A one-dimensional cluster A₃BC with contact forces

The real line holds three bosons A of mass 2, one particle B of mass 1 and a fixed centre C. H = Σpᵢ²/2mᵢ + Σgᵢⱼδ(xᵢ − xⱼ) over ten pairs (ħ = 1), where g(AA) = −2, g(AB) = −2, g(AC) = −1 and g(BC) = 2. Is A₃BC stable, and where is the bottom E of its spectrum?

Decimal bounds, including those on the margin of stability, are rounded outwards (lower ones down, upper ones up). Percentages come from the printed bounds.

A pair of reduced mass μ has the cusp exp(−κ|x|), with κ = −μg: κ(AA) = 2 × 1 = 2, κ(AB) = 2 × 2/3 = 4/3, κ(AC) = 1 × 2 = 2 and κ(BC) = −2 × 1 = −2. So A₂ is bound at −½ × 2 × 2 = −2, AB is bound at −½ × 4/3 × 2 = −4/3 and AC is bound at −½ × 2 × 1 = −1.

Share each particle's kinetic energy equally among its attractive pairs (four for A, three for B), which then have reduced masses μ(AA) = 4, μ(AB) = 24/11 and μ(AC) = 8. Dropping the BC repulsion leaves E ≥ −Σμg²/2 = −540/11 ≥ −49.0910.

Barta: E is at least the least Hψ/ψ of any positive ψ. The product ψ of the ten cusps cancels every δ, and decays in each gap at the rate a = Σκ of the pairs spanning it. With vᵢ = −∂ᵢ ln ψ/mᵢ, the ten orderings up to reflection have
ordering | a | v | Hψ/ψ = −Σ½mv² | probability
AAABC | 22/3, 32/3, 10, 4 | −11/3, −5/3, 1/3, 6, 0 | −103/3 | 121/2984
AAACB | 22/3, 32/3, 10, 2 | −11/3, −5/3, 1/3, 0, 2 | −55/3 | 121/1492
AABAC | 22/3, 32/3, 22/3, 4 | −11/3, −5/3, 10/3, 5/3, 0 | −221/9 | 165/2984
AABCA | 22/3, 32/3, 22/3, 22/3 | −11/3, −5/3, 10/3, 0, 11/3 | −317/9 | 45/1492
AACAB | 22/3, 32/3, 20/3, 2 | −11/3, −5/3, 0, 7/3, 2 | −71/3 | 363/2984
AACBA | 22/3, 32/3, 20/3, 22/3 | −11/3, −5/3, 0, −2/3, 11/3 | −269/9 | 99/2984
ABAAC | 22/3, 20/3, 22/3, 4 | −11/3, 2/3, −1/3, 5/3, 0 | −149/9 | 33/373
ABACA | 22/3, 20/3, 22/3, 22/3 | −11/3, 2/3, −1/3, 0, 11/3 | −245/9 | 18/373
ACAAB | 22/3, 22/3, 20/3, 2 | −11/3, 0, 1/3, 7/3, 2 | −21 | 66/373
BAAAC | 2, 20/3, 22/3, 4 | −2, −7/3, −1/3, 5/3, 0 | −31/3 | 121/373
The least value, in AABCA, proves E ≥ −317/9 ≥ −35.2223. The probabilities go as 1/Πa, and averaging gives E ≤ −7093/373 ≤ −19.0160.

The v need not be a gradient. Squaring ∂ᵢ + mᵢvᵢ proves E ≥ −max Σ½mv² whenever the separation speeds of two neighbours, before and after their exchange, add up to at least −2g: 4 for AA, 4 for AB, 2 for AC and −4 for BC. The centre C keeps v = 0. The optimum rounds to this, with v reversed and negated in mirror images.
ordering | v | Σ½mv²
AAABC | −2.89, −0.89, 1.11, 4.81, 0 | 21.94435
AAACB | −4.13, −2.13, −0.13, 0, 0.81 | 21.93875
AABAC | −4.08, −2.08, 0.57, 0.87, 0 | 21.89215
AABCA | −2.76, −0.76, 3.32, 0, 2.87 | 21.9433
AACAB | −3.57, −1.57, 0, 1.87, 2.52 | 21.8819
AACBA | −3.51, −1.51, 0, −0.68, 2.67 | 21.9603
ABAAC | −4.19, −2.12, −0.77, 1.23, 0 | 21.9091
ABACA | −3.33, −0.41, −0.49, 0, 3.23 | 21.84595
ACAAB | −3.12, 0, 0.43, 2.43, 3.51 | 21.98425
BAAAC | −4.81, −2.88, −0.88, 1.12, 0 | 21.89125
In ACAAB, for instance, AC has 3.12 − 1.12 = 2 with CAAAB, CA has 0.43 + 1.57 = 2 with AACAB, AA has 2 × 2 = 4 and AB has 1.08 + 2.92 = 4 with ACABA. Hence E ≥ −21.98425.

For an upper bound, let the rate in a gap depend freely on the two groups that it separates: a = 7 for A–A₂BC, 3 for B–A₃C, 6.6 for C–A₃B, 10.5 for A₂–ABC, 7.6 for AB–A₂C, 8.8 for AC–A₂B and 10.7 for BC–A₃.
ordering | probability, rounded to sum to 1 | v | Σ½mv² | contacts Σga
AAABC | 0.0479 | −3.5, −1.75, −0.1, 4.1, 0 | 23.73 | −14 − 21 − 21.4 + 13.2 = −43.2
AAACB | 0.1054 | −3.5, −1.75, −0.1, 0, 3 | 19.82 | −14 − 21 − 10.7 + 6 = −39.7
AABAC | 0.0583 | −3.5, −1.75, 1.7, 1.1, 0 | 17.97 | −14 − 21 − 17.6 − 6.6 = −59.2
AABCA | 0.0550 | −3.5, −1.75, 1.7, 0, 3.5 | 29.01 | −14 − 21 + 17.6 − 7 = −24.4
AACAB | 0.1484 | −3.5, −1.75, 0, 2.3, 3 | 25.10 | −14 − 10.5 − 7.6 − 6 = −38.1
AACBA | 0.0636 | −3.5, −1.75, 0, 0.6, 3.5 | 27.74 | −14 − 10.5 + 15.2 − 14 = −23.3
ABAAC | 0.0805 | −3.5, −0.6, −0.6, 1.1, 0 | 14.00 | −14 − 15.2 − 17.6 − 6.6 = −53.4
ABACA | 0.0759 | −3.5, −0.6, −0.6, 0, 3.5 | 25.04 | −14 − 15.2 − 8.8 − 7 = −45
ACAAB | 0.1771 | −3.5, 0, 0.6, 2.3, 3 | 22.40 | −7 − 8.8 − 15.2 − 6 = −37
BAAAC | 0.1879 | −3, −2.3, −0.6, 1.1, 0 | 11.36 | −6 − 15.2 − 17.6 − 6.6 = −45.4
The unrounded entries give E ≤ −20.4924, and sums of 3, 8 and 24 such functions, with identical particles told apart and then symmetrized, give −20.7387, −20.8685 and −20.9578 (2.6 s).

Against E ≤ −20.9578, relative gaps are 134% for shared kinetic energy, 68% for Barta and 4.6% for the unrounded v, whose bound is −21.9226 (20 ms). Dropping the BC repulsion lowers that to −25.278. Uncertified, the optimum's multipliers (and the trial state) give probability 0.174 (0.186) to ACAAB, 0.156 (0.172) to AACAB and 0.107 (0.142) to BAAAC, the trial state's three likeliest orderings, while ⟨δ⟩ is 3.45 (3.40) for AA, 2.29 (2.19) for AB, 3.68 (3.75) for AC and 0.81 (1.51) for BC.

The same bound on the fragments gives thresholds of at least −16.5912 for C + A₃B, at least −15.7334 for B + A₃C, at least −8.6814 for A + A₂BC, −8 for BC + A₃, at least −7.1981 for AC + A₂B, at least −6.8890 for AB + A₂C and at least −4.1886 for A₂ + ABC. So A₃BC is stable, by at least 4.3666, or about 21% of |E|.